Stacking of close-packed layers, with V₂, V₃, V₄ and V₆

An infinite stack of close-packed layers has each layer in position A, B or C, unlike the one below. Let δₖ be 1 if layers i − k and i have the same position, and 0 otherwise. The energy is the sum over i of w = V₂δ₂ + V₃δ₃ + V₄δ₄ + V₆δ₆. Bound the least energy per layer, E₀, over all sequences, for (V₂, V₃, V₄, V₆) = (−2, −2, −1, 3), (−3, −2, 1, 2) and (3, 2, 3, 2).

Call a layer h if its two neighbours have the same position, and c otherwise. Then δ₂ = 1 after h, δ₃ = 1 after cc, δ₄ = 1 after chc, hch or hhh and δ₆ = 1 after ccccc, cchcc, chcch, chchh, chhhc, hcchc, hchch, hchhh, hhchc, hhhch or hhhhh. A sequence is a walk v → v′ on 16 states, the last four symbols, and w(x) is the cost of appending x. For any function u, u(v′) − u(v) telescopes, so E₀ ≥ min [w + u(v′) − u(v)] over all steps. Any cycle's mean cost is an upper bound, and the best u reaches the minimum mean cycle.

For (−2, −2, −1, 3), no step is cheaper than appending h to cchc, so E₀ ≥ −2 − 1 = −3. Let fₖ(v) = min [w + fₖ₋₁(v′)], with f₀ = 0, be the least cost of k steps from v.

v | w(c) | w(h) | f₁ | f₂ | f₃ | f₄ | f₅ | f₆ | f₇ | f₈
cccc | 1 | −2 | −2 | −4 | −7 | −10 | −10 | −12 | −14 | −16
ccch | −1 | −2 | −2 | −5 | −8 | −8 | −10 | −12 | −14 | −17
cchc | 1 | −3 | −3 | −4 | −6 | −8 | −10 | −12 | −15 | −18
cchh | 0 | −3 | −3 | −6 | −6 | −8 | −10 | −12 | −15 | −18
chcc | −2 | 1 | −2 | −4 | −6 | −9 | −12 | −14 | −14 | −16
chch | −1 | 1 | −1 | −3 | −5 | −7 | −9 | −12 | −15 | −17
chhc | −2 | −3 | −3 | −5 | −6 | −9 | −12 | −14 | −16 | −17
chhh | 3 | −3 | −3 | −3 | −5 | −7 | −9 | −12 | −15 | −17
hccc | −2 | −2 | −2 | −4 | −7 | −10 | −12 | −12 | −14 | −16
hcch | 2 | −2 | −2 | −5 | −8 | −8 | −10 | −12 | −14 | −17
hchc | −2 | 0 | −2 | −4 | −6 | −8 | −11 | −14 | −16 | −16
hchh | 0 | 0 | 0 | −3 | −5 | −6 | −9 | −12 | −14 | −16
hhcc | −2 | −2 | −2 | −4 | −7 | −10 | −12 | −14 | −14 | −16
hhch | 2 | −2 | −2 | −2 | −5 | −7 | −8 | −11 | −14 | −16
hhhc | −2 | 0 | −2 | −4 | −6 | −9 | −12 | −14 | −16 | −16
hhhh | 0 | 0 | 0 | −2 | −4 | −6 | −9 | −12 | −14 | −16

Cutting the walk into free pieces of k steps gives E₀ ≥ min fₖ/k = −3, −3, −8/3, −5/2, −12/5, −7/3, −16/7, −9/4. Karp's algorithm finds the cycle (cchhhh) = 18R, which gives E₀ ≤ −2, leaving gaps of 30%, 30%, 20%, 15%, 12%, 10%, 8.6%, 7.5%. Gaps are relative to the full range of the energy per layer, from the minimum to the maximum mean cycle, 10/3. Take u = min [fₖ + 2k] over k = 0 to 8. Then no excess Δ = w + u(v′) − u(v) + 2 is negative:

v | u | Δ(c) | Δ(h)
cccc | −2 | 3 | 0
ccch | −2 | 1 | 0
cchc | −2 | 3 | 0
cchh | −2 | 2 | 0
chcc | −2 | 0 | 3
chch | −1 | 0 | 4
chhc | −2 | 0 | 1
chhh | −1 | 4 | 0
hccc | −2 | 0 | 0
hcch | −2 | 4 | 0
hchc | −2 | 0 | 3
hchh | 0 | 0 | 1
hhcc | −2 | 0 | 0
hhch | 0 | 2 | 0
hhhc | −2 | 0 | 4
hhhh | 0 | 0 | 2

Δ vanishes along hhhh → hhhc → hhcc → hcch → cchh → chhh → hhhh, which repeats (cchhhh), the polytype 18R with layers ABCACACABCBCBCABAB, so E₀ = (4V₂ + V₃ + 2V₄)/6 = −2. Other cycles, such as (ccchhhh) = 7H and (cccchhhh) = 24R, have no excess either. In all, 11 steps on 9 states lie on such cycles. The largest eigenvalue of their adjacency matrix is the root 1.1713 of x⁷ − x⁶ + x⁵ − x⁴ + x³ − x² − 1, whose logarithm, 0.158, is the residual entropy per layer. Now vary V₃ alone. As E₀ is concave, certificates at the crossings and limits (not shown) prove the whole table.

a ground state | E₀ | range
(c) = 3C | 3 + V₃ | V₃ ≤ −15/2
(cccch) = 10H | 3V₃/5 | −15/2 ≤ V₃ ≤ −20/3
(cccchh) = 18R | (3V₃ − 4)/6 | −20/3 ≤ V₃ ≤ −14/3
(cccchhhh) = 24R | (3V₃ − 10)/8 | −14/3 ≤ V₃ ≤ −2
(cchhhh) = 18R | (V₃ − 10)/6 | −2 ≤ V₃ ≤ 0
(chh) = 9R | −5/3 | V₃ ≥ 0

For (−3, −2, 1, 2), no step is cheaper than appending h to cccc, so E₀ ≥ −3.

v | w(c) | w(h) | f₁ | f₂ | f₃ | f₄
cccc | 0 | −3 | −3 | −6 | −8 | −10
ccch | 1 | −3 | −3 | −5 | −7 | −8
cchc | 0 | −2 | −2 | −3 | −5 | −8
cchh | 0 | −2 | −2 | −4 | −5 | −8
chcc | −2 | −1 | −2 | −5 | −8 | −10
chch | 1 | −1 | −1 | −1 | −3 | −6
chhc | −2 | −2 | −2 | −5 | −8 | −10
chhh | 2 | −2 | −2 | −2 | −4 | −7
hccc | −2 | −3 | −3 | −6 | −8 | −10
hcch | 3 | −3 | −3 | −5 | −7 | −8
hchc | −2 | 0 | −2 | −4 | −7 | −10
hchh | 0 | 0 | 0 | −2 | −5 | −8
hhcc | −2 | −3 | −3 | −6 | −8 | −10
hhch | 3 | −3 | −3 | −3 | −5 | −8
hhhc | −2 | 0 | −2 | −5 | −8 | −10
hhhh | 0 | 0 | 0 | −2 | −5 | −8

So E₀ ≥ min fₖ/k = −3, −3, −8/3, −5/2. Karp's algorithm finds the cycle (cchh) = 12R, which gives E₀ ≤ −2, leaving gaps of 38%, 38%, 25%, 19%. Gaps are relative to the full range, 8/3. Take u = min [fₖ + 2k] over k = 0 to 4. Then no excess Δ = w + u(v′) − u(v) + 2 is negative:

v | u | Δ(c) | Δ(h)
cccc | −2 | 2 | 0
ccch | −1 | 4 | 0
cchc | 0 | 0 | 0
cchh | 0 | 0 | 0
chcc | −2 | 0 | 2
chch | 0 | 1 | 1
chhc | −2 | 0 | 1
chhh | 0 | 2 | 0
hccc | −2 | 0 | 0
hcch | −1 | 6 | 0
hchc | −2 | 0 | 4
hchh | 0 | 0 | 2
hhcc | −2 | 0 | 0
hhch | −1 | 4 | 0
hhhc | −2 | 0 | 3
hhhh | 0 | 0 | 2

Δ vanishes along cchh → chhc → hhcc → hcch → cchh, which repeats (cchh), the polytype 12R with layers ABCACABCBCAB, so E₀ = (2V₂ + V₃)/4 = −2. Other cycles, such as (ccchh) = 5H, (cccchh) = 18R and (cchhhh) = 18R, have no excess either. In all, 13 steps on 10 states lie on such cycles. The largest eigenvalue of their adjacency matrix is the root 1.3661 of x⁸ − x⁴ − x³ − 2x² − x − 1, whose logarithm, 0.312, is the residual entropy per layer. Now vary V₃ alone.

a ground state | E₀ | range
(c) = 3C | 2 + V₃ | V₃ ≤ −6
(cccchh) = 18R | (V₃ − 2)/2 | −6 ≤ V₃ ≤ −2
(cchhhh) = 18R | (V₃ − 10)/6 | −2 ≤ V₃ ≤ 0
(chh) = 9R | −5/3 | V₃ ≥ 0

For (3, 2, 3, 2), no step is cheaper than appending c to cchh, so E₀ ≥ 0.

v | w(c) | w(h) | f₁ | f₂ | f₃ | f₄
cccc | 4 | 3 | 3 | 6 | 6 | 8
ccch | 3 | 3 | 3 | 3 | 5 | 7
cchc | 4 | 6 | 4 | 6 | 8 | 11
cchh | 0 | 6 | 0 | 2 | 4 | 6
chcc | 2 | 5 | 2 | 4 | 7 | 8
chch | 3 | 5 | 3 | 5 | 7 | 9
chhc | 2 | 6 | 2 | 4 | 6 | 8
chhh | 2 | 6 | 2 | 4 | 6 | 8
hccc | 2 | 3 | 2 | 5 | 6 | 8
hcch | 5 | 3 | 3 | 3 | 5 | 7
hchc | 2 | 8 | 2 | 4 | 6 | 9
hchh | 0 | 8 | 0 | 2 | 4 | 6
hhcc | 2 | 3 | 2 | 4 | 6 | 8
hhch | 5 | 3 | 3 | 3 | 5 | 7
hhhc | 2 | 8 | 2 | 4 | 6 | 8
hhhh | 0 | 8 | 0 | 2 | 4 | 6

So E₀ ≥ min fₖ/k = 0, 1, 4/3, 3/2. Karp's algorithm finds the cycle (cchh) = 12R, which gives E₀ ≤ 2, leaving gaps of 33%, 17%, 11%, 8.3%. Gaps are relative to the full range, 6. Take u = min [fₖ − 2k] over k = 0 to 4. Then no excess Δ = w + u(v′) − u(v) − 2 is negative:

v | u | Δ(c) | Δ(h)
cccc | 0 | 2 | 0
ccch | −1 | 2 | 0
cchc | 0 | 2 | 4
cchh | −2 | 0 | 6
chcc | 0 | 0 | 2
chch | 0 | 1 | 1
chhc | 0 | 0 | 3
chhh | 0 | 0 | 2
hccc | 0 | 0 | 0
hcch | −1 | 4 | 0
hchc | 0 | 0 | 6
hchh | −2 | 0 | 8
hhcc | 0 | 0 | 0
hhch | −1 | 4 | 0
hhhc | 0 | 0 | 5
hhhh | −2 | 0 | 6

Δ vanishes along cchh → chhc → hhcc → hcch → cchh, which repeats (cchh), the polytype 12R with layers ABCACABCBCAB, so E₀ = (2V₂ + V₃)/4 = 2. Other cycles, such as (ccchh) = 5H and (cccchh) = 18R, have no excess either. In all, 9 steps on 7 states lie on such cycles. The largest eigenvalue of their adjacency matrix is the root 1.2499 of x⁵ − x⁴ + x³ − x² − 1, whose logarithm, 0.223, is the residual entropy per layer. Now vary V₃ alone.

a ground state | E₀ | range
(c) = 3C | 2 + V₃ | V₃ ≤ −2
(cccchh) = 18R | (2 + V₃)/2 | −2 ≤ V₃ ≤ 2
(cchh) = 12R | (6 + V₃)/4 | 2 ≤ V₃ ≤ 6
(chh) = 9R | 3 | V₃ ≥ 6